Raising a 2-RDM bound without knowing the answer: 8 electrons in 7 orbitals of the singlet FN[C]Cl with its C–Cl bond stretched to 1.95 Å

The singlet CHClFN (SMILES FN[C]Cl), with its C–Cl bond stretched from 1.70 to 1.95 Å. Bond lengths in Å: N–C 1.29. We keep 8 electrons in 7 localized RHF/6-31G orbitals, and freeze the other 32. Filled in the mean field: 1 = σ(N–C), 2 = π(N–C), 3 = σ(C–Cl), 4 = p(Cl). Empty: 5 = σ*(C–Cl), 6 = π*(N–C), 7 = σ*(N–C).

H = Σ h_pq E_pq + ½ Σ (pq|rs)(E_pq E_rs − δ_qr E_ps), where E_pq = a_p†a_q + b_p†b_q, and a and b annihilate up and down electrons. Our bounds are for this finite model, defined by these rounded integrals, with h_pq = h_qp, (pq|rs) = (qp|rs) = (rs|pq) and all others zero. Repulsion integrals under 10 were replaced by their mean field. All energies are in millihartree.
h11 = −4285, h22 = −3297, h33 = −3295, h44 = −2652, h55 = −2821, h66 = −2893, h77 = −2808, h13 = −100, h15 = −58, h17 = −108, h24 = −30, h26 = −39, h35 = −197, h37 = 103, h46 = 86, h57 = 91
(11|11) = 832, (11|22) = 599, (11|33) = 355, (11|44) = 224, (11|55) = 421, (11|66) = 524, (11|77) = 716, (22|22) = 594, (22|33) = 288, (22|44) = 202, (22|55) = 324, (22|66) = 449, (22|77) = 540, (33|33) = 532, (33|44) = 415, (33|55) = 485, (33|66) = 377, (33|77) = 374, (44|44) = 515, (44|55) = 360, (44|66) = 249, (44|77) = 234, (55|55) = 518, (55|66) = 446, (55|77) = 452, (66|66) = 547, (66|77) = 540, (77|77) = 685
(12|12) = 74, (13|13) = 13, (15|15) = 19, (16|16) = 23, (17|17) = 159, (26|26) = 109, (27|27) = 29, (34|34) = 28, (35|35) = 134, (36|36) = 15, (37|37) = 15, (45|45) = 14, (46|46) = 14, (56|56) = 24, (57|57) = 30, (67|67) = 40
(11|15) = −12, (11|17) = 69, (11|26) = 43, (11|35) = 119, (11|37) = −35, (11|46) = −39, (22|17) = 97, (22|26) = 104, (22|35) = 73, (22|37) = −23, (22|46) = −32, (33|13) = 18, (33|15) = 24, (33|17) = −52, (33|26) = −51, (33|57) = −18, (44|15) = 16, (44|17) = −20, (44|26) = −25, (44|35) = −94, (44|46) = 43, (44|57) = −14, (55|13) = 15, (55|15) = 14, (55|17) = −79, (55|26) = −70, (55|35) = 65, (55|46) = −11, (66|17) = −45, (66|24) = 10, (66|26) = −49, (66|35) = 121, (66|37) = −13, (66|46) = −41, (77|17) = 18, (77|26) = 10, (77|35) = 130, (77|37) = −25, (77|46) = −40
(12|27) = 22, (12|36) = −10, (12|67) = 42, (13|15) = 14, (13|17) = −13, (13|35) = 10, (13|37) = −10, (13|57) = −15, (15|37) = −12, (15|57) = −21, (16|27) = 22, (16|67) = −14, (17|24) = −11, (17|26) = 101, (17|35) = −38, (24|26) = −12, (25|56) = −10, (26|35) = −30, (34|45) = −17, (34|56) = −10, (35|37) = −12, (35|46) = −33, (36|56) = 17, (37|57) = 18

We want a good lower bound on the energy E of the lowest singlet, and will compare with a trial state only at the end. The variational 2-RDM (two-electron reduced density matrix) lower bound, or bootstrap, is a semidefinite program. Its unknowns are the one- and two-body moments (expectation values), and it minimizes ⟨H⟩ under conditions that the true state meets. The moments that it finds, the minimizer, need not be those of any state. They can be taken real, and averaged over spin rotations and the changes of orbitals' signs that leave H unchanged. We start with the sum rules ⟨N⟩ = 8, ⟨E_pq N⟩ = 8⟨E_pq⟩ and ⟨S²⟩ = 0, and with ⟨O†O⟩ ≥ 0 for every O that removes two electrons (the P condition), adds two (Q) or moves one (G). At each step we try further conditions, going on to larger ones, up to a limit, if none gains much. We shortlist them by their results, and from that list keep the cheapest that gains at least three quarters as much as the best.

For orbital 1, say, α1 = a1†a1, β1 = b1†b1, α1′ = 1 − α1, n1 = E11, m1 = 2 − n1, S1 is its spin, and z1, s1 and d1 project on zero, single and double occupation. Numbers are computed in floating point unless they are called proved. Proved bounds are rounded outwards. Unproved energies and gains can be off by 1 in their last digit, as we round them so that they add up. Working uses the printed numbers, an expectation value given without working uses the unrounded moments, and a 0 may be a small number rounded.

Step 1. P, Q and G give −16546.042. We show a few of the moments, rounded, in units of 10⁻⁴.
moment | meaning | minimizer
n6 | electrons in π*(N–C) | 441
m2 | holes in π(N–C) | 383
n5 | electrons in σ*(C–Cl) | 339
m2n6 | holes in π(N–C) times electrons in π*(N–C) | 641
m3n5 | holes in σ(C–Cl) times electrons in σ*(C–Cl) | 609
m1n7 | holes in σ(N–C) times electrons in σ*(N–C) | 222
S2·S6 | spin correlation of π(N–C) and π*(N–C) | −79
S1·S7 | spin correlation of σ(N–C) and σ*(N–C) | −51
S4·S6 | spin correlation of p(Cl) and π*(N–C) | −42
E53² | a pair from σ(C–Cl) to σ*(C–Cl) | −2218
E62² | a pair from π(N–C) to π*(N–C) | −2111
E71E62 | electrons from σ(N–C) to σ*(N–C) and from π(N–C) to π*(N–C) | −1654

Erdahl's T1 condition is ⟨O†O + OO†⟩ ≥ 0 for any sum O of products of three annihilators. The three-body terms cancel. T2 is like T1, but for products of a creator followed by two annihilators. The negative eigenvalues of the whole T1 matrix, over spin orbitals, add up to −929 in those units, with most weight on products of the orbitals 127 (9%), 156 (7%), 356 (7%) and 157 (6%). Those of T2 add up to −4590, led by 5†27 (3%), 5†35 (3%), 2†35 (3%) and 2†15 (3%).

To find the numbered tests, we scan thousands of simple inequalities at the minimizer, and pick a few that it breaks, favouring short ones with a large estimated gain.

(1) An odd number of electrons in σ(N–C), π(N–C) and σ*(N–C) leaves a net spin. With Y = m1 + m2 − n7 − 1 and T = S1 + S2 + S7, Y + 2Tz is odd, so its square is at least 1, and averaging over rotations gives 3Y² + 4T² ≥ 3.
⟨Y²⟩ = ⟨1 − m1 − m2 + 3 n7 + 2 z1 + 2 z2 + 2 d7 + 2 m1m2 − 2 m1n7 − 2 m2n7⟩ = 10000 − 150 − 383 + 3(151) + 2(38) + 2(130) + 2(38) + 2(103) − 2(222) − 2(138) = 9818
⟨T²⟩ = ⟨¾ s1 + ¾ s2 + ¾ s7 + 2 S1·S2 + 2 S1·S7 + 2 S2·S7⟩ = ¾(73) + ¾(122) + ¾(76) + 2(−29) + 2(−51) + 2(25) ≈ 93
⟨3Y² + 4T² − 3⟩ = 3(9818) + 4(93) − 30000 = −174, which is impossible.

(2) The spin of π(N–C) can couple to σ*(N–C) only while that holds one electron, and S2·S7 is −¾ in a singlet and ¼ in a triplet. So S2·S7 ≤ ¼ s7.
⟨¼ s7 − S2·S7⟩ = ¼(76) − 25 = −6, which is impossible.

Braces limit O to some orbitals. Three sets in braces give the orbitals for each of O's three factors. Doublet or quartet limits O to that spin. We can ask that a few orbitals have a positive reduced density matrix, with only the electron numbers and spins that the other orbitals can complete. Its higher moments are new unknowns, shared with any other condition on those orbitals.
A condition's cost is its number of Lagrange multipliers: one for an equation or inequality, and r(r + 1)/2 for each spin block with r rows, which makes 3724 for P, Q and G. Its least eigenvalue is that of its matrix at the current minimizer, in the moments' units, with a row for each distinct product of operators. Its gain is the rise in the bound when we add it and solve again. A density matrix has a row for each allowed state. Higher moments are chosen to make the least eigenvalue as large as possible, even where kept conditions share them.
To search for good orbitals for a type of condition, we estimate the gains of many choices, solve with up to three of the most promising, and list the best. Other candidates may just take the orbitals of a numbered test. In all we solve with 13 conditions, and list 7.
condition | cost | least eigenvalue | gain
(2) alone | 1 | – | 0.040
density matrix of {2,7} | 15 | −3.1 | 0.040
(1) for every choice of orbitals | 35 | – | 0.180
density matrix of {1,2,7} | 105 | −1.1 | 0.340
T1 on {1,3,5,7} | 220 | −23 | 0.715
quartet T2 on {2,4,5,6,7}†{1,5,7}{3,5,7} | 465 | −16 | 0.403
doublet T2 on {1,5,7}†{3,5}{1,3,7} | 561 | −23 | 0.503
We keep T1 on {1,3,5,7}, and the bound rises to −16545.327.

Step 2. From here on we mostly pick moments that have changed a lot, or that a test below depends on.
moment | meaning | last minimizer | minimizer
n7 | electrons in σ*(N–C) | 151 | 150
m1m2 | holes in σ(N–C) times holes in π(N–C) | 103 | 87
m1m3 | holes in σ(N–C) times holes in σ(C–Cl) | 100 | 41
m1n5 | holes in σ(N–C) times electrons in σ*(C–Cl) | 131 | 55
E61² | a pair from σ(N–C) to π*(N–C) | −144 | −333

The negative eigenvalues of T1 add up to −498, led by 127 (16%), 356 (10%), 355 (6%) and 167 (5%). Those of T2 add up to −2540, led by 2†35 (3%), 6†17 (3%), 6†27 (3%) and 3†35 (3%).

(3) This tests the spins and occupations of σ(N–C), π(N–C) and σ*(N–C) with the T1 operators u = a1b2a7 and v = b1a2a7, writing (u,v) for ⟨u†v + vu†⟩.
(u,u) = ⟨α1β2α7 + α1′β2′α7′⟩ = ⟨½ n7 + ¼ m1m2 − ¼ m1n7 − ¼ m2n7 − ⅓ S1·S2 + ⅓ S1·S7 − ⅓ S2·S7⟩ = ½(150) + ¼(87) − ¼(209) − ¼(134) − ⅓(−30) + ⅓(−52) − ⅓(24) ≈ −4.3, which is already impossible
(v,v) = ⟨β1α2α7 + β1′α2′α7′⟩ = ⟨½ n7 + ¼ m1m2 − ¼ m1n7 − ¼ m2n7 − ⅓ S1·S2 − ⅓ S1·S7 + ⅓ S2·S7⟩ = ½(150) + ¼(87) − ¼(209) − ¼(134) − ⅓(−30) − ⅓(−52) + ⅓(24) ≈ 46
(u,v) = ⟨−a1†b2†b1a2⟩ = ⟨⅔ S1·S2⟩ = ⅔(−30) = −20
For O = 3u + v, (O,O) = 9(−4.3) + 46 + 6(−20) ≈ −113, which is impossible.

(4) W = 3 S1·S7 − 5 S2·S7 vanishes unless σ*(N–C) has an unpaired electron. If only orbital 1 has one too, W ≥ −9/4, and if only 2 has, W ≥ −5/4. If both have, W is −½ in the quartet and −3 or 4 in the doublets. So W ≥ −3 s7.
⟨3 s7 + 3 S1·S7 − 5 S2·S7⟩ = 3(74) + 3(−52) − 5(24) = −54, which is impossible.

We solve with 25 conditions, and list 12.
condition | cost | least eigenvalue | gain
(4) alone | 1 | – | 0.095
(3) with any coefficients | 3 | −11 | 0.156
T1 on {1}{2}{7} | 4 | −14 | 0.156
density matrix of {1,2,7} | 105 | −0.92 | 0.234
T1 on {1,2,6,7} | 220 | −15 | 0.392
quartet T2 on {1,2,3}†{1,3,5,7}{2,3,5,7} | 465 | −6.7 | 0.333
doublet T2 on {1,5,7}†{3,5}{1,3,7} | 561 | −7.4 | 0.077
doublet T2 on {2,6,7}†{1,2}{5,6,7} | 666 | −11 | 0.239
T1 on {1,2,5,6,7} | 875 | −16 | 0.624
density matrices of {1,2,6,7} and {1,3,5,7} | 1804 | −0.38 | 1.284
quartet T2 on {1,2,3,4,6,7}†{1,3,5,7}{2,3,5,7} | 1830 | −12 | 0.893
T2 on {1,2,3,6,7}†{1,2}{1,5,7} | 1865 | −12 | 0.501
The last addition has cut the gain of doublet T2 on {1,5,7}†{3,5}{1,3,7} from 0.503 to 0.077. We keep the density matrices of {1,2,6,7} and {1,3,5,7}, and the bound rises to −16544.043.

Step 3. The unit is now 10⁻⁵.
moment | meaning | last minimizer | minimizer
m4 | holes in p(Cl) | 624 | 569
z4 | p(Cl) empty | 73 | 67
S2·S3 | spin correlation of π(N–C) and σ(C–Cl) | 102 | 32
S5·S7 | spin correlation of σ*(C–Cl) and σ*(N–C) | −9 | −73
E62² | a pair from π(N–C) to π*(N–C) | −20909 | −21144

The negative eigenvalues of T1 add up to −2060, led by 356 (11%), 235 (8%), 355 (8%) and 167 (7%). Those of T2 add up to −11340, led by 6†35 (5%), 2†35 (4%), 3†35 (3%) and 5†26 (3%).

(5) An odd number of electrons in π*(N–C) leaves a net spin. With Y = n6 − 1 and T = 2 S4 + S6, Y + 2Tz is odd, so 3Y² + 4T² ≥ 3.
⟨Y²⟩ = ⟨1 − n6 + 2 d6⟩ = 100000 − 4185 + 2(1262) = 98339
⟨T²⟩ = ⟨3 s4 + ¾ s6 + 4 S4·S6⟩ = 3(435) + ¾(1662) + 4(−353) = 1139.5
⟨3Y² + 4T² − 3⟩ = 3(98339) + 4(1139.5) − 300000 = −425, which is impossible.

T2′ extends T2 by letting each of its two squares add its own single annihilators, on any of the same orbitals, to O.
We solve with 22 conditions, and list 12. From a long list like this one we also drop some at random, but never the best of all.
condition | cost | least eigenvalue | gain
(5) alone | 1 | – | 0.010
(5) for every choice of orbitals | 42 | – | 0.010
density matrices of {1,4,7}, {2,4,6}, {3,4,6} and {4,5,6} | 420 | −1.7 | 0.113
T1 on {2,3,4,5,6} | 875 | −123 | 0.150
density matrix of {1,2,4,6} | 902 | −1.2 | 0.253
quartet T2 on {1,2,3,4,6,7}†{1,3,5,7}{2,3,5,7} | 1830 | −49 | 0.244
doublet T2 on {2,3,4,6}†{3,5}{1,3,5,6,7} | 2080 | −145 | 0.132
T1 on {1,2,3,5,6,7} | 2695 | −101 | 0.301
T2′ on {2,3,5,6}†{3,4,5,6}{2,3,4,5,6} | 6491 | −244 | 0.189
all of T1 | 6958 | −146 | 0.637
quartet T2 on {1,3,4,5,6,7}†{1,3,4,5,6,7}{2,3,4,5,6,7} | 8001 | −148 | 0.541
T2 on {1,2,3,4,5,6,7}†{2,3,5,6}{3,4,5,6} | 15526 | −242 | 0.325
We keep all of T1, and the bound rises to −16543.406.

Step 4. The unit is now 10⁻⁴.
moment | meaning | last minimizer | minimizer
m2m3 | holes in π(N–C) times holes in σ(C–Cl) | 56 | 28
n5n6 | electrons in σ*(C–Cl) times electrons in π*(N–C) | 94 | 64
S2·S5 | spin correlation of π(N–C) and σ*(C–Cl) | −7 | 1
E21² | a pair from σ(N–C) to π(N–C) | 41 | 31
E65² | a pair from σ*(C–Cl) to π*(N–C) | 53 | 23

The negative eigenvalues of T2 add up to −192, led by 6†26 (4%), 2†26 (3%), 6†27 (3%) and 4†46 (3%).

Three-positivity is ⟨O†O⟩ ≥ 0 for every O with terms of degree one and three, with the three-body moments as new unknowns.
We solve with 6 conditions, and list 5.
condition | cost | least eigenvalue | gain
density matrices of {1,2,3}, {1,2,4}, {1,2,5} and {2,4,6} | 420 | −0.03 | 0.012
three-positivity on {1,2,4,6} | 5732 | −0.95 | 0.043
quartet T2 on {1,3,4,5,6,7}†{1,3,4,5,6,7}{2,3,4,5,6,7} | 8001 | −1.8 | 0.072
quartet T2 | 10878 | −1.9 | 0.109
doublet T2 on {1,2,4,5,6,7}†{1,2,3,4,6}{2,3,4,6,7} | 20910 | −3.0 | 0.104
We keep quartet T2, and the bound rises to −16543.297.

We stop here, as the conditions' gains have become small next to their total so far.

How much is still missing? The bound has risen by 2.745, while the sum of T2's negative eigenvalues, in units of 10⁻⁴, has gone from −4590 to −77. But that sum can't see what T2 itself misses, so a small one doesn't mean a small gap. To know, we need an upper bound.
A configuration lists the number of electrons in each orbital. The upper bound comes from a trial state, here the lowest singlet eigenvector, at −16542.518. Its main configurations, with their weights rounded down, are 2222000 95.6%, 2202200 1.2%, 2022020 1.0%, 1122011 0.69%, 2122010 0.38%, 2211110 0.32%. So the gap was 3.524 and is now 0.779, with 78% of it closed.

These four additions cost 19860. Leaving out each addition in turn would lose 0.000, 0.074, 0.098 and 0.109. So T1 on {1,3,5,7} could now be dropped. For comparison, P, Q and G would leave 1.051 with all of T1 at a cost of 6958, or 0.114 with all of T2′ at a cost of 74781.

For the conditions that we kept, the Lagrange multipliers write H as a constant plus terms with nonnegative expectation values (a sum-of-squares certificate, too long to print). Rounding them and the trial state, checking in exact arithmetic and rounding the result outwards proves −16543.298 ≤ E ≤ −16542.517.
Evaluating the certificate in the trial state shows where the remaining gap is, rounded so as to add up: 0.009 in P, 0.044 in Q, 0.431 in G, 0.070 in the density matrices of {1,2,6,7} and {1,3,5,7}, 0.113 in all of T1 and 0.112 in quartet T2. The other condition has under 0.001.